Raising a lower bound a few Pauli strings at a time: one C–C π bond and one Si–C σ bond of silylacetylene with its C2–Si bond stretched to 2.80 Å

Silylacetylene (C₂H₄Si, SMILES C#C[SiH3], with its heavy atoms numbered from the left), with its C2–Si bond stretched from 1.85 to 2.80 Å. Bond lengths in Å: C1–C2 1.20. We keep 4 electrons in 4 atom-centred combinations of RHF/def2-SVP orbitals, and freeze the other 26. They are 1 = sp(C2→Si), 2 = p(Si→C2), 3 = pz(C1), 4 = pz(C2).

Let a_p and b_p remove an up and a down electron from orbital p, and E_pq = a_p†a_q + b_p†b_q. Then H = Σ h_pq E_pq + ½ Σ (pq|rs) (E_pq E_rs − δ_qr E_ps) is defined by these rounded integrals, with h_pq = h_qp and (pq|rs) = (qp|rs) = (rs|pq). Any others are set to zero. That can drop small repulsion integrals, apart from their mean field, which we add to h. With that and the rounding, this H is only a model of the active space. Energies are in millihartree.
h11 = −1685, h22 = −915, h33 = −1165, h44 = −1507, h12 = −149, h34 = −160
(11|11) = 642, (11|22) = 273, (11|33) = 287, (11|44) = 545, (22|22) = 397, (22|33) = 147, (22|44) = 221, (33|33) = 618, (33|44) = 355, (44|44) = 624
(12|12) = 10, (13|13) = 4, (14|14) = 69, (24|24) = 2, (34|34) = 7
(11|12) = 9, (11|34) = −20, (22|12) = 3, (22|34) = −3, (33|12) = 4, (33|34) = −11, (44|12) = 4, (44|34) = −11
(13|14) = −11, (14|24) = 3

Number the spin orbitals so that c_p = a_p and c_(p+4) = b_p. The Jordan–Wigner transformation gives each a qubit, with c_j = Z_1⋯Z_(j−1)(X_j + iY_j)/2, so that its occupation is (1 − Z_j)/2. Then H is the average of this sum and its image under the exchange of up and down, j ↔ j + 4:
−2919.75 + 300.5 Z1 + 81.5 Z2 + 72.5 Z3 + 113 Z4 − 136.5 Y1Y2 − 136.5 X1X2 − 188.5 Y3Y4 − 188.5 X3X4 + 131.5 Z1Z2 + 141.5 Z1Z3 + 238 Z1Z4 + 160.5 Z1Z5 + 136.5 Z1Z6 + 143.5 Z1Z7 + 272.5 Z1Z8 + 73.5 Z2Z3 + 109.5 Z2Z4 + 99.25 Z2Z6 + 73.5 Z2Z7 + 110.5 Z2Z8 + 174 Z3Z4 + 154.5 Z3Z7 + 177.5 Z3Z8 + 156 Z4Z8 + 4.5 Z1Y3Y4 + 4.5 Z1X3X4 − 4.5 Y1Y2Z5 − 4.5 X1X2Z5 + 10 Z1Y7Y8 + 10 Z1X7X8 − 2 Y1Y2Z3 − 0.5 Y1Y2Z4 − 1.5 Y1Y2Z6 − 2 Y1Y2Z7 − 2 Y1Y2Z8 − 2 X1X2Z3 − 0.5 X1X2Z4 − 1.5 X1X2Z6 − 2 X1X2Z7 − 2 X1X2Z8 + 1.5 Z2Y3Y4 + 1.5 Z2X3X4 + 1.5 Z2Y7Y8 + 1.5 Z2X7X8 + 5.5 Y3Y4Z7 + 5.5 X3X4Z7 + 5.5 Y3Y4Z8 + 5.5 X3X4Z8 + 2.5 Y1Y2Y5Y6 + 5 Y1Y2X5X6 + 2.5 X1X2X5X6 + 1.75 Y3Y4Y7Y8 + 3.5 Y3Y4X7X8 + 1.75 X3X4X7X8 + Y1Z2Y3Y5Z6Y7 + 2 Y1Z2Y3X5Z6X7 + X1Z2X3X5Z6X7 + 0.5 Y2Z3Y4Y6Z7Y8 + Y2Z3Y4X6Z7X8 + 0.5 X2Z3X4X6Z7X8 − 5.5 Y1Z2Z3Y4Y5Z6Y7 − 5.5 X1Z2Z3X4Y5Z6Y7 − 5.5 Y1Z2Z3Y4X5Z6X7 + 1.5 Y1Z2Z3Y4Y6Z7Y8 + 1.5 Y1Z2Z3Y4X6Z7X8 − 5.5 X1Z2Z3X4X5Z6X7 + 1.5 X1Z2Z3X4Y6Z7Y8 + 1.5 X1Z2Z3X4X6Z7X8 + 17.25 Y1Z2Z3Y4Y5Z6Z7Y8 + 34.5 Y1Z2Z3Y4X5Z6Z7X8 + 17.25 X1Z2Z3X4X5Z6Z7X8

E₀ is the lowest energy of this finite-basis H for N↑ = 2 up and N↓ = 2 down electrons. ⟨H⟩ is linear in the moments, the expectation values of Pauli strings. As H is real, we can take the state to be real. Then strings with an odd number of Y's have moment zero, and so do those that change N↑ by an odd number. We also average the state over the exchange, so that images have the same moment. Minimizing ⟨H⟩ over all values of the moments that meet a chosen set of necessary conditions is a semidefinite program, and gives a lower bound (the moment or sum-of-squares hierarchy, or bootstrap).

The conditions that we impose are:
- Box bounds: every moment is within ±1.
- The square O†O has ⟨O†O⟩ ≥ 0 for every real combination O of the operators in a chosen basis, so that their moment matrix ⟨A†B⟩ is positive semidefinite. The basis can hold 1 and any string that is quadratic in the fermions: a single Z, or X or Y on each of two qubits with Z's between them, times i if it has one Y. The matrix has two blocks: mixed, for those that change N↑ by one, and same-spin, for the others. A moment enters the program when it first appears in H or in a condition, so a larger basis can bring new unknowns. So we test a candidate on the known part of its matrix, leaving out the operators whose products with it are new moments.
- Sum rules: ⟨(2N↑ − 4)P⟩ = ⟨(2N↓ − 4)P⟩ = 0 for every operator P that the basis can hold, where 2N↑ = 4 − Z1 − Z2 − Z3 − Z4 and 2N↓ = 4 − Z5 − Z6 − Z7 − Z8.

This H is small enough to diagonalize, so we do that first. To make a trial state, we take the main kets of the exact lowest state, and optimize and round their amplitudes. This trial state, which we don't normalize, gives an upper bound. Its kets give the qubits in order, with Z = 1 on 0 and Z = −1 on 1.
ψ = 100|10011010⟩ + 100|10101001⟩ + 86|10010110⟩ + 86|01101001⟩ + 83|10101010⟩ + 77|01011010⟩ + 77|10100101⟩ + 63|10011001⟩ + 61|01011001⟩ + 61|10010101⟩ + 55|01101010⟩ + 55|10100110⟩ + 32|01010110⟩ + 32|01100101⟩ + 27|01010101⟩ + 18|01100110⟩ − 9|00111100⟩ − 9|11000011⟩ − 7|00110011⟩
Its energy is U ≈ −3954.831. By the gap we mean U minus the lower bound, and by a gain or loss a rise or fall of the lower bound. We also use E₀ to judge our progress and decide when to stop.

We start with these operators in the basis:
Block same-spin: all but iY5X6, Y5Y6, iY5Z6X7, Y5Z6Y7, iY5Z6Z7X8, Y5Z6Z7Y8, X5X6, iX5Y6, X5Z6X7, iX5Z6Y7, X5Z6Z7X8, iX5Z6Z7Y8, iY6X7, Y6Y7, iY6Z7X8, Y6Z7Y8, X6X7, iX6Y7, X6Z7X8, iX6Z7Y8, iY7X8, Y7Y8, X7X8 and iX7Y8
The bound is then −4096.2.

At each step we look for single operators or small groups that would rule out the current minimizer, and shortlist them, mainly by cheap estimates that use ψ. We try each candidate by solving again, and keep the one that raises the bound most per operator. Those that we show or work through are picked afterwards: the winner, and a sample that favours large gains and violations. Choices are made before rounding, and ties or very near ties are broken arbitrarily. Gains, losses and computed bounds follow from the rounded gaps, so a very small gain or loss shows as zero. Moments, matrix entries, weights and other diagnostics are each rounded from unrounded values, so they can disagree in the last digits, or show as zero when small. Numbers are computed in floating point unless they are called proved. Proved bounds are rounded outwards, and the windows between them come from the printed numbers. By the minimizer we mean the optimal moments, taken near their analytic centre if they aren't unique.

In tables, O combines the new operators, and perhaps some already in the basis, so that its square has a negative average at the minimizer.

Steps 1 and 2, showing only what we keep:
step | gap | add | O | ⟨O†O⟩ | in ψ | gain
1 | 141.4 | Y5Z6Z7Y8 | Y5Z6Z7Y8 − 0.6 Y1Z2Y3 + 0.6 Y1Z2Z3Y4 + 0.6 Y2Z3Y4 | −1.6 | 2.0 | 56.1
2 | 85.3 | X5Z6Z7X8 | X5Z6Z7X8 − 0.6 X1Z2X3 + 0.6 X1Z2Z3X4 + 0.6 X2Z3X4 | −1.6 | 2.0 | 32.0

The dual solution is a certificate: it writes ⟨H⟩ as the bound plus nonnegative terms, such as weighted squares. A term's slack is its value in ψ, so the slacks add up to the gap and show where the bound, or ψ, falls short. In a tight certificate, an operator's square can therefore have a large weight only if the operator nearly annihilates ψ. A certificate's split into squares isn't unique, so squares that we quote in different places can come from different splits.

Step 3. The gap is 53.3. We try 17 candidates, and show 10.
Terms with most slack, taking at most one from each block: 5.0(1 + ⟨Y1Y2X5X6⟩) has 9; the square of Z1 + Z4 + 0.99 Z3 + 0.43 + … with weight 136 has 7.
(a) The minimizer has ⟨Y3Y4X7X8⟩ = −1 (0.99 in ψ; coefficient 3.5 in ⟨H⟩, counting every term with this moment), ⟨Y3Y4⟩ = 0.93 and ⟨X3X4⟩ = 0.93. For O = Y3Y4 + X7X8 − 1,
⟨O†O⟩ = 3 + 2⟨Y3Y4X7X8⟩ − 2⟨Y3Y4⟩ − 2⟨X3X4⟩ = 3.00 − 2.00 − 1.86 − 1.86 = −2.72, against 1.2 in ψ.
Adding X7X8 would bring in 8 new moments, and constrain ⟨Y3Y4X7X8⟩ and ⟨X3X4X7X8⟩, whose box-bound terms have slack 7 + 3 = 10. It gains 9.0.
(b) The minimizer has ⟨Y1Y2Y5Y6⟩ = −1 (0.80 in ψ; coefficient 2.5 in ⟨H⟩) and ⟨Y1Y2⟩ = 0.84. For O = Y1Y2 + Y5Y6 − 0.9,
⟨O†O⟩ = 2.81 + 2⟨Y1Y2Y5Y6⟩ − 3.6⟨Y1Y2⟩ = 2.81 − 2.00 − 3.02 = −2.21, against 1.2 in ψ.
Adding Y5Y6 would bring in 8 new moments, and constrain ⟨Y1Y2X5X6⟩ and ⟨Y1Y2Y5Y6⟩, whose box-bound terms have slack 9 + 4 = 13. It gains 12.0.
Gains from other candidates: iY5X6 → 0.8; X5X6 → 12.0; X5Z6X7 → 2.6; Y6Z7Y8 → 1.4; X6Z7X8 → 1.4; Y7Y8 → 9.0; Y1Z2Z3Z4Y5, iY1Z2Z3Z4Z5X6 and iX2Z3Z4Y5 → 7.0; iY1Z2Z3Z4Z5X6, iX2Z3Z4Y5 and X2Z3Z4Z5X6 → 7.0.
We keep Y5Y6.

Step 4. The gap is 41.3. We try 17 candidates.
The off-diagonal moments that lower the minimizer's energy most, relative to ψ, are ⟨Y3Y4X7X8⟩ = −1 (0.99 in ψ; coefficient 3.5 in ⟨H⟩), ⟨Y1Z2Z3Y4X5Z6Z7X8⟩ = −0.18 (−0.05 in ψ; coefficient 34.5 in ⟨H⟩) and ⟨X1X2X5X6⟩ = −1 (0.80 in ψ; coefficient 2.5 in ⟨H⟩).
As a check, we then solve for each operator not yet in block same-spin, with these gains: iY5X6 → 0.1; iY5Z6X7 → 0.0; Y5Z6Y7 → 2.6; iY5Z6Z7X8 → 0.0; X5X6 → 3.6; iX5Y6 → 0.1; X5Z6X7 → 2.6; iX5Z6Y7 → 0.0; iX5Z6Z7Y8 → 0.0; iY6X7 → 0.0; Y6Y7 → 0.0; iY6Z7X8 → 0.0; Y6Z7Y8 → 1.4; X6X7 → 0.0; iX6Y7 → 0.0; X6Z7X8 → 1.4; iX6Z7Y8 → 0.0; iY7X8 → 0.0; Y7Y8 → 9.0; X7X8 → 9.0; iX7Y8 → 0.0.
The best of these is also the best of our candidates. We keep X7X8. To see why X7X8 and the constant go together, note that X7X8|10101010⟩ = |10101001⟩. These kets have amplitudes 83 and 100 in ψ, so they cancel in X7X8 − 0.83. Its square averages to 0.13 in ψ, against 1.0 for X7X8 alone. The new certificate has X7X8 in the square of Z1 + 0.61 X7X8 + 0.44 Y3Y4 − 0.68 + …, with weight 6.5, and its cross terms with X7X8 supply all of the coefficient 3.5 of ⟨Y3Y4X7X8⟩ in ⟨H⟩.

Step 5. The gap is 32.3. We try 16 candidates, and show 9.
Terms with most slack: the square of Z1 + 0.78 Z3 + 0.71 Z4 + 0.53 + … with weight 99 has 7; 2.5(1 + ⟨X1X2X5X6⟩) has 4.5.
(a) The minimizer has ⟨X1X2X5X6⟩ = −1 (0.80 in ψ; coefficient 2.5 in ⟨H⟩) and ⟨X1X2⟩ = 0.82. For O = X1X2 + X5X6 − 0.9,
⟨O†O⟩ = 2.81 + 2⟨X1X2X5X6⟩ − 3.6⟨X1X2⟩ = 2.81 − 2.00 − 2.95 = −2.14, against 1.2 in ψ.
Adding X5X6 would bring in 7 new moments, and constrain ⟨X1X2X5X6⟩, whose box-bound term has slack 4.5. It gains 3.6.
(b) For O = X1Z2Z3Z4Z5X6 − Y2Z3Z4Y5 − 0.9 iX1Z2Z3Z4Y5,
⟨O†O⟩ = 2.81 + 2⟨X1X2X5X6⟩ − 3.6⟨X1X2⟩ = 2.81 − 2.00 − 2.95 = −2.14, against 1.2 in ψ.
Adding iX1Z2Z3Z4Y5, X1Z2Z3Z4Z5X6 and Y2Z3Z4Y5 would constrain ⟨X1X2X5X6⟩, whose box-bound term has slack 4.5. They gain 3.4.
Gains from other candidates: iY6X7, Y6Z7Y8 and X6Z7X8 → 2.1; Y6Z7Y8 → 1.4; X6Z7X8 → 1.4; Y7Y8 → 2.9; iX1Z2Z3Z4Y5, X1Z2Z3Z4Z5X6 and iY2Z3Z4Z5X6 → 3.4; iX1Z2Z3Z4Y5, Y2Z3Z4Y5 and iY2Z3Z4Z5X6 → 3.4; X1Z2Z3Z4Z5X6, Y2Z3Z4Y5 and iY2Z3Z4Z5X6 → 3.4.
We keep X5X6.

Step 6. The gap is 28.66. We try 15 candidates, and show 6.
(a) The minimizer has ⟨Y1Z2Y3Y5Z6Y7⟩ = −1 (0.03 in ψ; coefficient 1 in ⟨H⟩), ⟨Y1Z2Y3X5Z6X7⟩ = −1 (0.03 in ψ; coefficient 2 in ⟨H⟩) and ⟨Z1Z3⟩ = 0.04. For O = Y5Z6Y7 + 0.7 Y1Z2Y3 + 0.7 X1Z2X3,
⟨O†O⟩ = 1.98 + 1.4⟨Y1Z2Y3Y5Z6Y7⟩ + 1.4⟨Y1Z2Y3X5Z6X7⟩ − 0.98⟨Z1Z3⟩ = 1.98 − 1.40 − 1.40 − 0.04 = −0.86, against 2.1 in ψ.
Adding Y5Z6Y7 would bring in 5 new moments. It gains 2.83.
(b) The minimizer has ⟨Y3Y4Y7Y8⟩ = −1 (0.99 in ψ; coefficient 1.75 in ⟨H⟩) and ⟨Y3Y4⟩ = 0.92. For O = Y3Y4 + Y7Y8 − 1,
⟨O†O⟩ = 3 + 2⟨Y3Y4Y7Y8⟩ − 4⟨Y3Y4⟩ = 3.00 − 2.00 − 3.68 = −2.68, against 1.2 in ψ.
Adding Y7Y8 would bring in 6 new moments. It gains 2.94.
Gains from other candidates: X5Z6X7 → 2.78; Y6Z7Y8 → 1.44; iY3Z4Z5Z6X7, Y3Z4Z5Z6Z7Y8 and X4Z5Z6X7 → 2.93; iY3Z4Z5Z6X7, Y3Z4Z5Z6Z7Y8 and iX4Z5Z6Z7Y8 → 2.93.
We keep Y7Y8. Note that Y7Y8|10011010⟩ = X7X8|10011010⟩. So this ket of ψ is annihilated by Y7Y8 − X7X8. Its square averages to 0.011 in ψ, against 1.0 for Y7Y8 alone. The new certificate has Y7Y8 in the square of Y7Y8 − 0.59 X7X8 + 0.57 Z1 + 0.22 Y3Y4 + …, with weight 4.0, and its cross terms with Y7Y8 supply all of the coefficient 1.75 of ⟨Y3Y4Y7Y8⟩ in ⟨H⟩.

If a square averages to −v at the minimizer, forcing it up to zero should raise the bound by about kv²/2, where k is its stiffness. A new operator often gains more than that, since it allows other squares too. One extra solve gives the stiffness of every square: 1/k = gᵀ(∇²Φ)⁻¹g, where g is the gradient of that average with respect to the independent moments, and Φ = −μ Σ log det is the interior-point solver's barrier, summed over the blocks and scalar inequalities, at the central path's point with μ = gap/200. These estimates can be a poor guide, so we leave them out at steps where box bounds account for much of the gap.

Step 7. The gap is 25.72. We try 12 candidates, and show 8.
(a) The minimizer has ⟨Y2Z3Y4Y6Z7Y8⟩ = −1 (0.04 in ψ; coefficient 0.5 in ⟨H⟩), ⟨Y2Z3Y4X6Z7X8⟩ = −1 (0.04 in ψ; coefficient 1 in ⟨H⟩), ⟨Y3Y4⟩ = 0.91 and ⟨Z2Z4⟩ = 0.04. For O = Y2Z3Y4 + Y6Z7Y8 + 0.7 X6Z7X8 + 0.5 iY6X7,
⟨O†O⟩ = 2.74 + 2⟨Y2Z3Y4Y6Z7Y8⟩ + 1.4⟨Y2Z3Y4X6Z7X8⟩ − 1.4⟨Z2Z4⟩ − ⟨Y3Y4⟩ = 2.74 − 2.00 − 1.40 − 0.06 − 0.91 = −1.63, against 1.9 in ψ.
Adding iY6X7, Y6Z7Y8 and X6Z7X8 would bring in 20 new moments, and give the enlarged matrix the lowest eigenvalue −1.2, whose eigenvector's square has stiffness 3.7, which suggests a gain of 2.7. They gain 2.06, and separately they gain 0.00, 1.44 and 1.44.
(b) The minimizer has ⟨Y1Z2Y3Y5Z6Y7⟩ = −1 (0.03 in ψ; coefficient 1 in ⟨H⟩), ⟨Y1Z2Y3X5Z6X7⟩ = −1 (0.03 in ψ; coefficient 2 in ⟨H⟩) and ⟨Z1Z3⟩ = 0.04. For O = Y5Z6Y7 + 0.7 Y1Z2Y3 + 0.7 X1Z2X3,
⟨O†O⟩ = 1.98 + 1.4⟨Y1Z2Y3Y5Z6Y7⟩ + 1.4⟨Y1Z2Y3X5Z6X7⟩ − 0.98⟨Z1Z3⟩ = 1.98 − 1.40 − 1.40 − 0.04 = −0.86, against 2.1 in ψ.
Adding Y5Z6Y7 would bring in 4 new moments, and give eigenvalue −0.78 and stiffness 18, so we expect 5.5. It gains 2.83.
Gains from other candidates: Y5Z6Y7 and X5Z6X7 → 4.01; X5Z6X7 → 2.83; Y1Z2Z3Z4Y5, X3Z4Z5Z6X7 and iX3Z4Z5Z6Z7Y8 → 1.19; Y1Z2Z3Z4Y5, X3Z4Z5Z6X7 and iY4Z5Z6X7 → 1.19; iY1Z2Z3Z4Z5Z6X7, Y1Z2Z3Z4Z5Z6Z7Y8 and iX3Z4Y5 → 1.19; iY1Z2Z3Z4Z5Z6X7, iX3Z4Y5 and Y4Y5 → 1.19.
We keep Y5Z6Y7.

Step 8. The gap is 22.89. We try 12 candidates, and show 6.
Terms with most slack: the square of Z1 + 0.78 Z3 + 0.72 Z4 + 0.58 + … with weight 92 has 7.
Off the diagonal, the energy is lowered most by ⟨Y1Z2Z3Y4X5Z6Z7X8⟩ = −0.23 (−0.05 in ψ; coefficient 34.5 in ⟨H⟩), ⟨Y1Z2Z3Y4Y5Z6Z7Y8⟩ = −0.19 (−0.05 in ψ; coefficient 17.25 in ⟨H⟩), ⟨X1Z2Z3X4X5Z6Z7X8⟩ = −0.16 (−0.05 in ψ; coefficient 17.25 in ⟨H⟩) and ⟨Y1Y2X5X6⟩ = 0.45 (0.80 in ψ; coefficient 5 in ⟨H⟩).
add | lowest eigenvector of the enlarged matrix | eigenvalue −v | eigenvector's square in ψ | k | kv²/2 | gain
X5Z6X7 | 0.7 X1Z2X3 + 0.5 X5Z6X7 − 0.2 iX1Z2Z3Y4 − 0.2 iY2X3 + … | −0.52 | 0.40 | 11 | 1.5 | 1.18
Y6Z7Y8 | 0.6 Y6Z7Y8 + 0.5 X2Z3X4 + 0.5 Y2Z3Y4 + 0.2 iY2X3 + … | −0.78 | 0.50 | 5.8 | 1.8 | 1.27
Y6Z7Y8, X6Z7X8 | 0.5 X2Z3X4 + 0.5 Y2Z3Y4 + 0.5 X6Z7X8 + 0.4 Y6Z7Y8 + … | −1.4 | 0.52 | 3.9 | 3.8 | 1.74
iX6Y7 | 0.5 Y5Z6Y7 + 0.5 Y1Z2Y3 + 0.4 X2Z3X4 + 0.4 iX6Y7 + … | −0.028 | 0.15 | 23 | 0.01 | 0.01
X6Z7X8 | 0.6 X6Z7X8 + 0.5 X2Z3X4 + 0.5 Y2Z3Y4 + 0.3 Y5Z6Y7 + … | −0.90 | 0.31 | 4.4 | 1.8 | 1.14
X1Z2Z3Z4Z5Z6X7, iX1Z2Z3Z4Z5Z6Z7Y8, Y3Z4Y5 | 0.7 X1Z2Z3Z4Z5Z6X7 − 0.5 Y3Z4Y5 − 0.5 iX1Z2Z3Z4Z5Z6Z7Y8 | −0.35 | 0.39 | 18 | 1.1 | 0.59
We keep Y6Z7Y8.

Step 9. The gap is 21.62. We try 19 candidates, and show 4.
Gains from some candidates: iY5Z6Z7X8 and iY6X7 → 0.01; X5Z6X7 → 1.04; X6Z7X8 → 0.47; X1Z2Z3Z4Z5Z6X7, iX1Z2Z3Z4Z5Z6Z7Y8 and Y3Z4Y5 → 0.59.
A larger group can help where its members can't. So when progress is slow, we may also add many of a block's operators at once, and repeatedly drop those that the certificate needs least. Of the groups along the way that are small enough for one step (never over 14) and keep over 15% of the gain that the pruning starts with, we take the one that gains most per operator. Blocks that lack fewer than four operators are left out. A dash means that the operators added gain too little to be worth pruning, or that pruning left no such group. In block mixed the pruning starts from only 40 of the missing operators.
block | missing operators | gain from all | group left by pruning | its gain | per operator
same-spin | 16 | 1.60 | – | – | –
mixed | 64 | 15.59 | iY2Z3Z4Z5X6, Y2Z3Z4Z5Y6, iX2Z3Z4Y5, X2Z3Z4Z5X6, iX2Z3Z4Z5Y6 | 7.14 | 1.43
We keep iY2Z3Z4Z5X6, Y2Z3Z4Z5Y6, iX2Z3Z4Y5, X2Z3Z4Z5X6 and iX2Z3Z4Z5Y6.

Step 10. The gap is 14.48. We try 26 candidates, and show 8.
Terms with most slack: the square of Y1Z2Z3Y4 + 0.99 X1Z2Z3X4 + 0.68 iX2Z3Y4 − 0.65 iX1Z2Y3 + … with weight 26 has 4.9; the square of X2Z3Z4Z5X6 − 0.74 iX2Z3Z4Y5 + 0.56 iX2Z3Z4Z5Y6 − 0.46 Y2Z3Z4Z5Y6 + … with weight 71 has 1.4; 1.0(1 + ⟨X1Z2X3X5Z6X7⟩) has 1.0.
Off the diagonal, the energy is lowered most by ⟨Y1Z2Z3Y4X5Z6Z7X8⟩ = −0.28 (−0.05 in ψ; coefficient 34.5 in ⟨H⟩), ⟨X1Z2X3X5Z6X7⟩ = −1 (0.03 in ψ; coefficient 1 in ⟨H⟩), ⟨Y3Y4X7X8⟩ = 0.75 (0.99 in ψ; coefficient 3.5 in ⟨H⟩) and ⟨Y1Z2Z3Y4Y5Z6Z7Y8⟩ = −0.10 (−0.05 in ψ; coefficient 17.25 in ⟨H⟩).
add | eigenvector | −v | in ψ | k | kv²/2 | gain
iY5Z6X7, iY6Z7X8 | 0.4 Y5Z6Z7Y8 + 0.4 iY5Z6X7 + 0.4 X5Z6Z7X8 − 0.3 iY6Z7X8 + … | −0.018 | 0.12 | 110 | 0.02 | 0.05
X5Z6X7 | 0.6 X1Z2X3 + 0.6 X5Z6X7 + 0.3 Y6Z7Y8 + 0.2 Y2Z3Y4 + … | −0.77 | 0.22 | 12 | 3.6 | 1.11
iX5Z6Y7 | 0.4 X1Z2Z3X4 + 0.4 Y2Y3 + 0.4 X5Z6Z7X8 − 0.4 iX5Z6Y7 + … | −0.0066 | 0.086 | 29 | <0.01 | 0.00
X6Z7X8 | 0.7 X2Z3X4 + 0.6 X6Z7X8 + 0.3 Y5Z6Y7 + 0.2 Y1Z2Y3 + … | −0.68 | 0.25 | 5.2 | 1.2 | 0.55
iY1Z2Z3Z4Z5X6 | 0.8 X2Z3Z4Z5X6 − 0.3 iY1Z2Z3Z4Z5X6 − 0.3 iX2Z3Z4Y5 − 0.3 Y2Z3Z4Z5Y6 + … | −0.035 | 0.0063 | 1500 | 0.92 | 1.17
iX1Z2Z3Z4Y5, iY3Z4Z5Z6X7, X4Z5Z6X7 | 0.7 iY3Z4Z5Z6X7 + 0.5 iX1Z2Z3Z4Y5 − 0.5 X4Z5Z6X7 + … | −0.36 | 0.38 | 27 | 1.7 | 0.61
iY2Z3Z4X5 | 0.6 Y2Z3Z4Z5Y6 − 0.6 X2Z3Z4Z5X6 − 0.3 iY2Z3Z4Z5X6 + 0.3 iY2Z3Z4X5 + … | −0.0070 | 0.0057 | 5900 | 0.14 | 0.50
X2Z3Z4X5, Y4Z5Z6Y7, iY4Z5Z6Z7X8 | 0.6 iY4Z5Z6Z7X8 + 0.6 iX2Z3Z4Z5Y6 + 0.4 Y4Z5Z6Y7 − 0.4 X2Z3Z4X5 + … | −0.53 | 0.22 | 6.8 | 1.0 | 0.85
We keep iY1Z2Z3Z4Z5X6. The new certificate has iY1Z2Z3Z4Z5X6 in the square of X2Z3Z4Z5X6 − 0.44 Y2Z3Z4Z5Y6 + 0.41 iY2Z3Z4Z5X6 − 0.37 iY1Z2Z3Z4Z5X6 + …, with weight 48, and its cross terms with iY1Z2Z3Z4Z5X6 supply −36 of the coefficient −136.5 of ⟨Y1Y2⟩ in ⟨H⟩.

Step 11. The gap is 13.31. We try 25 candidates, and show 8.
(a) The minimizer has ⟨X1Z2X3X5Z6X7⟩ = −1 (0.03 in ψ; coefficient 1 in ⟨H⟩) and ⟨X1X2⟩ = 0.86. For O = iX1Z2Z3Z4Y5 + 0.8 iY3Z4Z5Z6X7 + 0.7 Y2Z3Z4Y5,
⟨O†O⟩ = 2.13 + 1.6⟨X1Z2X3X5Z6X7⟩ − 1.4⟨X1X2⟩ = 2.13 − 1.60 − 1.20 = −0.67, against 1.0 in ψ.
Adding iX1Z2Z3Z4Y5, Y2Z3Z4Y5 and iY3Z4Z5Z6X7 would bring in 5 new moments, and give eigenvalue −0.36 and stiffness 34, so we expect 2.2. They gain 0.81, and separately they gain 0.00, 0.00 and 0.00.
(b) The minimizer has ⟨X1X2Y3Y4⟩ = 0.89, ⟨X1Z2X3Y6Z7Y8⟩ = −0.09 and ⟨Y2Z3Y4Y6Z7Y8⟩ = −0.07. For O = X1Z2X3 + X5Z6X7 + 0.6 Y2Z3Y4 + 0.6 Y6Z7Y8,
⟨O†O⟩ = 2.72 + 2⟨X1Z2X3X5Z6X7⟩ − 2.4⟨X1X2Y3Y4⟩ + 2.4⟨X1Z2X3Y6Z7Y8⟩ + 0.72⟨Y2Z3Y4Y6Z7Y8⟩ = 2.72 − 2.00 − 2.14 − 0.22 − 0.05 = −1.69, against 0.82 in ψ.
Adding X5Z6X7 would bring in the new moments ⟨X1Z2X3Y6Y7⟩, ⟨X1Z2X3X6X7⟩ and ⟨X1Z2X3X6Z7X8⟩, and give eigenvalue −0.77 and stiffness 13, so we expect 3.9. It gains 1.11.
Gains from other candidates: iY5Z6Z7X8 → 0.04; iY6X7 → 0.06; iX6Y7 → 0.04; X6Z7X8 → 0.56; X2Z3Z4X5, Y4Z5Z6Y7 and iY4Z5Z6Z7X8 → 0.41; iY4Z5Z6Z7X8 → 0.23.
We keep X5Z6X7. Note that X5Z6X7|10100101⟩ = −Y6Z7Y8|10101010⟩. These kets have amplitudes 77 and 83 in ψ, so they cancel in X5Z6X7 + 0.93 Y6Z7Y8. Its square averages to 0.33 in ψ, against 1.0 for X5Z6X7 alone. The new certificate has X5Z6X7 in the square of iX2Y3 + 0.87 iX1Z2Z3Y4 − 0.78 iY2X3 + 0.66 X5Z6X7 + 0.51 Y6Z7Y8 + 0.43 X1Z2X3 + …, with weight 1.8, and its cross terms with X5Z6X7 supply all of the coefficient 1 of ⟨X1Z2X3X5Z6X7⟩ in ⟨H⟩.

Step 12. The gap is 12.20. We try 19 candidates, and show 7.
Gains from some candidates: X6Z7X8 → 0.54; Y1Z2Z3Z4Z5Y6, X3Z4Z5Z6Z7X8 and iY4Z5Z6Z7X8 → 0.44; X2Z3Z4X5, Y4Z5Z6Y7 and iY4Z5Z6Z7X8 → 0.46; X3Z4Z5Z6Z7X8, Y4Z5Z6Y7 and iY4Z5Z6Z7X8 → 0.41; X3Z4Z5Z6Z7X8 and iY4Z5Z6Z7X8 → 0.37; Y4Z5Z6Y7 and iY4Z5Z6Z7X8 → 0.37; iY4Z5Z6Z7X8 → 0.23.
We again add many operators at once and prune them. In block mixed the pruning starts from only 40 of the missing operators.
block | missing operators | gain from all | group left by pruning | its gain | per operator
same-spin | 15 | 0.59 | – | – | –
mixed | 58 | 6.19 | iY1Z2Z3Z4X5, Y1Z2Z3Z4Y5, Y1Z2Z3Z4Z5Y6, X1Z2Z3Z4X5, iX1Z2Z3Z4Y5, X1Z2Z3Z4Z5X6, Y2Z3Z4Y5, iY4Z5Z6Z7X8, X4Z5Z6X7, X4Z5Z6Z7X8 | 2.16 | 0.22
We keep X6Z7X8.

Step 13. The gap is 11.66. We try 32 candidates, and show 5.
Gains from some candidates: Y6Y7 and X6X7 → 0.05; Y1Z2Z3Z4Y5, Y1Z2Z3Z4Z5Y6 and X2Z3Z4X5 → 0.06; Y1Z2Z3Z4Y5, Y1Z2Z3Z4Z5Y6 and X4Z5Z6Z7X8 → 0.04; Y1Z2Z3Z4Y5, Y2Z3Z4Y5 and X3Z4Z5Z6X7 → 0.04; Y1Z2Z3Z4Y5, Y2Z3Z4Y5 and X4Z5Z6Z7X8 → 0.04.
We again add many operators at once and prune them. In block mixed the pruning starts from only 40 of the missing operators.
block | missing operators | gain from all | group left by pruning | its gain | per operator
same-spin | 14 | 0.05 | – | – | –
mixed | 58 | 5.66 | iY1Z2Z3Z4X5, Y1Z2Z3Z4Y5, Y1Z2Z3Z4Z5Y6, X1Z2Z3Z4X5, iX1Z2Z3Z4Y5, iY2Z3Z4X5, iY4Z5Z6Z7X8, iX4Z5Z6Y7, iX4Z5Z6Z7Y8 | 0.64 | 0.071
We keep iY1Z2Z3Z4X5, Y1Z2Z3Z4Y5, Y1Z2Z3Z4Z5Y6, X1Z2Z3Z4X5, iX1Z2Z3Z4Y5, iY2Z3Z4X5, iY4Z5Z6Z7X8, iX4Z5Z6Y7 and iX4Z5Z6Z7Y8.

Step 14. The gap is 11.02. We try 29 candidates, and show 9.
The minimizer has ⟨Y1Z2Z3Y4X5Z6Z7X8⟩ = −0.244 (−0.05 in ψ; coefficient 34.5 in ⟨H⟩), ⟨Y1Y2⟩ = 0.861, ⟨X3X4⟩ = 0.925 and ⟨X1Z2Y3X6Z7Y8⟩ = −0.007. For O = X4Z5Z6Z7X8 − 0.9 iX4Z5Z6Y7 − 0.8 Y1Z2Z3Z4Y5 − 0.7 iX2Z3Z4Y5,
⟨O†O⟩ = 2.94 − 1.8⟨X3X4⟩ + 1.6⟨Y1Z2Z3Y4X5Z6Z7X8⟩ − 1.26⟨X1Z2Y3X6Z7Y8⟩ − 1.12⟨Y1Y2⟩ = 2.940 − 1.665 − 0.390 + 0.009 − 0.964 = −0.070, against 0.23 in ψ.
Adding X4Z5Z6Z7X8 would bring in the new moments ⟨X1Z2Z3Y4Y5Z6Z7X8⟩ and ⟨X2Z3Y4Y6Z7X8⟩, and give eigenvalue −0.11 and stiffness 66, so we expect 0.40. It gains 1.18.
Gains from other candidates: iY5Z6X7 → 0.29; iY5Z6Z7X8 → 0.09; Y6Y7 → 0.47; X1Z2Z3Z4Z5X6 and Y4Z5Z6Y7 → 0.68; iX1Z2Z3Z4Z5Y6 → 0.04; iX1Z2Z3Z4Z5Y6, iX3Z4Z5Z6Z7Y8 and Y4Z5Z6Z7Y8 → 1.23; iY4Z5Z6X7 → 0.05; X4Z5Z6X7 → 0.28.
We keep X4Z5Z6Z7X8.

Step 15. The gap is 9.84. We try 31 candidates, and show 11.
Terms with most slack: the square of X1Z2Z3X4 + 0.89 Y1Z2Z3Y4 − 0.72 iY2Z3X4 + 0.68 iY1Z2X3 + … with weight 21 has 2.9; the square of Y1Z2Z3Z4Z5Y6 + 0.94 iY1Z2Z3Z4X5 + 0.56 Y2Z3Z4Z5Y6 − 0.53 X2Z3Z4Z5X6 + … with weight 23 has 1.2.
The minimizer has ⟨X3X4X7X8⟩ = 0.78 (0.99 in ψ; coefficient 1.75 in ⟨H⟩), ⟨X3X4⟩ = 0.925 and ⟨Z4Z8⟩ = −0.36. For O = iY4Z5Z6Z7X8 − 0.5 X3Z4Z5Z6Z7X8 + 0.5 Y4Z5Z6Y7 + 0.3 iX4Z5Z6Z7Y8,
⟨O†O⟩ = 1.59 − 2⟨X3X4⟩ + 0.6⟨Z4Z8⟩ + 0.5⟨X3X4X7X8⟩ = 1.590 − 1.850 − 0.216 + 0.390 = −0.086, against 0.014 in ψ.
Adding X3Z4Z5Z6Z7X8 and Y4Z5Z6Y7 would bring in the new moments ⟨Y1Z2Z3X4X5Z6Y7⟩, ⟨Y1Z2Z3X4X6Y7⟩ and ⟨Y2Z3X4X6Y7⟩, and give eigenvalue −0.094 and stiffness 37, so we expect 0.16. They gain 1.24, and separately they gain 0.07 and 0.06.
Gains from other candidates: iY5X6 → 0.20; iY5Z6Z7X8 → 0.21; iX5Z6Y7, X6X7 and iX6Z7Y8 → 0.11; iX5Z6Z7Y8 → 0.20; iX6Z7Y8 → 0.05; X1Z2Z3Z4Z5X6 → 0.50; X1Z2Z3Z4Z5X6 and Y4Z5Z6Y7 → 0.65; iX1Z2Z3Z4Z5Y6 → 0.03; Y3Z4Z5Z6Y7, iY3Z4Z5Z6Z7X8 and X3Z4Z5Z6X7 → 1.78; X4Z5Z6X7 → 0.17.
We keep X3Z4Z5Z6Z7X8 and Y4Z5Z6Y7. Note that X3Z4Z5Z6Z7X8|10101010⟩ = iY4Z5Z6Z7X8|10011010⟩. These kets have amplitudes 83 and 100 in ψ, so they cancel in X3Z4Z5Z6Z7X8 − 0.83 iY4Z5Z6Z7X8. Its square averages to 0.13 in ψ, against 1.0 for X3Z4Z5Z6Z7X8 alone. The new certificate has X3Z4Z5Z6Z7X8 in the square of iY4Z5Z6Z7X8 − 0.48 X3Z4Z5Z6Z7X8 + 0.47 Y4Z5Z6Y7 − 0.06 Y1Z2Z3Z4Y5 + …, with weight 24, and its cross terms with X3Z4Z5Z6Z7X8 supply −1.4 of the coefficient −5.5 of ⟨X1Z2Z3X4Y5Z6Y7⟩ in ⟨H⟩.

Step 16. The gap is 8.60. We try 29 candidates, and show 9.
The minimizer has ⟨Y1Z2Z3Y4X6X7⟩ = 0.213 (0.04 in ψ; coefficient 0 in ⟨H⟩), ⟨Y3Y4⟩ = 0.929, ⟨Z3Z8⟩ = 0.346 and ⟨Y1Z2Z3X4X6Y7⟩ = 0.01. For O = X4Z5Z6X7 − 0.9 iX4Z5Z6Z7Y8 + 0.3 Y4Z5Z6Y7 + 0.2 Y1Z2Z3Z4Z5Y6,
⟨O†O⟩ = 1.94 − 1.8⟨Y3Y4⟩ − 0.6⟨Z3Z8⟩ − 0.4⟨Y1Z2Z3Y4X6X7⟩ + 0.12⟨Y1Z2Z3X4X6Y7⟩ = 1.940 − 1.672 − 0.208 − 0.085 + 0.001 = −0.024, against 0.042 in ψ.
Adding X4Z5Z6X7 would bring in the new moments ⟨X1Z2Z3Y4Y5Z6X7⟩, ⟨X2Z3Y4Y6X7⟩ and ⟨X3Y4Y7X8⟩, and give eigenvalue −0.10 and stiffness 37, so we expect 0.19. It gains 0.77.
Gains from other candidates: iY5Z6Z7X8 → 0.66; iX5Y6 → 0.11; Y6Y7 → 0.11; X6X7 → 0.00; Y2Z3Z4Y5 → 0.64; Y3Z4Z5Z6Z7Y8 → 0.75; iX3Z4Z5Z6Y7 → 0.51; Y4Z5Z6Z7Y8 → 0.14.
We keep X4Z5Z6X7. Note that X4Z5Z6X7|10101010⟩ = iX4Z5Z6Z7Y8|10101001⟩. These kets have amplitudes 83 and 100 in ψ, so they cancel in X4Z5Z6X7 − 0.83 iX4Z5Z6Z7Y8. Its square averages to 0.13 in ψ, against 1.0 for X4Z5Z6X7 alone. The new certificate has X4Z5Z6X7 in the square of X4Z5Z6X7 − 0.85 iX4Z5Z6Z7Y8 + 0.61 Y4Z5Z6Y7 + 0.29 iY4Z5Z6Z7X8 + …, with weight 21, and its cross terms with X4Z5Z6X7 supply −37 of the coefficient −188.5 of ⟨Y3Y4⟩ in ⟨H⟩.

With 29 operators added, the bound is −3962.66 and the gap is 7.83. We stop here to keep the program small.

Gains from completing one block: same-spin → 1.23; mixed → 1.83.
Putting every allowed operator into the basis would leave a gap of 2.823.

To see which of the first 15 choices still matter, we take each out of the final basis in turn:
operators | gain when added | loss if removed now
Y5Z6Z7Y8 | 56.1 | 0.89
X5Z6Z7X8 | 32.0 | 0.84
Y5Y6 | 12.0 | 0.20
X7X8 | 9.0 | 0.87
X5X6 | 3.6 | 0.08
Y7Y8 | 2.94 | 3.69
Y5Z6Y7 | 2.83 | 0.94
Y6Z7Y8 | 1.27 | 0.06
iY2Z3Z4Z5X6, Y2Z3Z4Z5Y6, iX2Z3Z4Y5, X2Z3Z4Z5X6, iX2Z3Z4Z5Y6 | 7.14 | 3.54
iY1Z2Z3Z4Z5X6 | 1.17 | 0.43
X5Z6X7 | 1.11 | 1.21
X6Z7X8 | 0.54 | 0.03
iY1Z2Z3Z4X5, Y1Z2Z3Z4Y5, Y1Z2Z3Z4Z5Y6, X1Z2Z3Z4X5, iX1Z2Z3Z4Y5, iY2Z3Z4X5, iY4Z5Z6Z7X8, iX4Z5Z6Y7, iX4Z5Z6Z7Y8 | 0.64 | 3.83
X4Z5Z6Z7X8 | 1.18 | 1.57
X3Z4Z5Z6Z7X8, Y4Z5Z6Y7 | 1.24 | 1.84

A cheaper search takes the candidate with the highest score per operator at each step, without trying the others. Let −v be the lowest eigenvalue that the candidate's block would have at the minimizer, and s the average in ψ of that eigenvector's square. From the same start, each score picks up to 13 operators, and stops sooner if it finds no candidate that fits. These are its picks, and the gap after each:
By the violation v: Y5Z6Z7Y8 → 85.3; X5Z6Z7X8 → 53.3; Y7Y8 → 44.3; X5X6 → 32.3; X7X8 → 29.35; Y5Y6 → 25.72; Y5Z6Y7 → 22.89; X6Z7X8 → 21.75; X5Z6X7 → 20.58; Y6Z7Y8 → 20.02; Y6Y7 and X6X7 → 20.02.
By the relative violation v/(v + s): Y5Z6Z7Y8 → 85.3; X5Z6Z7X8 → 53.3; Y7Y8 → 44.3; X7X8 → 41.3; Y5Y6 → 29.35; X5X6 → 25.72; Y5Z6Y7 → 22.89; X6Z7X8 → 21.75; X5Z6X7 → 20.58; Y6Z7Y8 → 20.02; Y6Y7 and X6X7 → 20.02.
By their product v²/(v + s): Y5Z6Z7Y8 → 85.3; X5Z6Z7X8 → 53.3; Y7Y8 → 44.3; Y5Y6 → 32.3; X7X8 → 29.35; X5X6 → 25.72; Y5Z6Y7 → 22.89; X6Z7X8 → 21.75; X5Z6X7 → 20.58; Y6Z7Y8 → 20.02; iY6X7 and iX6Y7 → 20.02; iY5Z6X7 → 20.02.
The search above, which also added many operators at once and pruned them, left 14.48 after 13 operators.

The sum-of-squares certificate for the conditions that we chose, rounded to rational numbers and verified in exact arithmetic, proves E₀ ≥ −3962.66. These are some of its main squares:
weight | operator | slack
80 | Z4 + 0.73 Z1 + 0.63 Z8 + 0.45 iY3X4 + … | 0.6
79 | Z3 + 0.86 Z7 + 0.53 Z8 − 0.48 iY3X4 + … | 0.7
66 | Y1Z2Z3Z4Y5 + 0.46 iX2Z3Z4Y5 + 0.44 iX1Z2Z3Z4Y5 + 0.36 iY1Z2Z3Z4X5 + … | 1.2
20 | X1Z2Z3X4 + 0.89 Y1Z2Z3Y4 − 0.54 iY2Z3X4 + 0.51 iY1Z2X3 + … | 2.2
20 | X4Z5Z6X7 − 0.95 iX4Z5Z6Z7Y8 + 0.47 Y4Z5Z6Y7 − 0.2 iY1Z2Z3Z4X5 + … | 0.6
14 | iX2Z3Z4Z5Y6 + 0.79 Y1Z2Z3Z4Z5Y6 + 0.65 iY2Z3Z4Z5X6 + 0.61 X2Z3Z4Z5X6 + … | 0.2

With the trial state, we have proved −3962.66 ≤ E₀ ≤ −3954.83, a window of 7.83. Our earlier diagonalization gave E₀ ≈ −3954.87, so the lower bound is off by 7.79 and the upper by 0.04.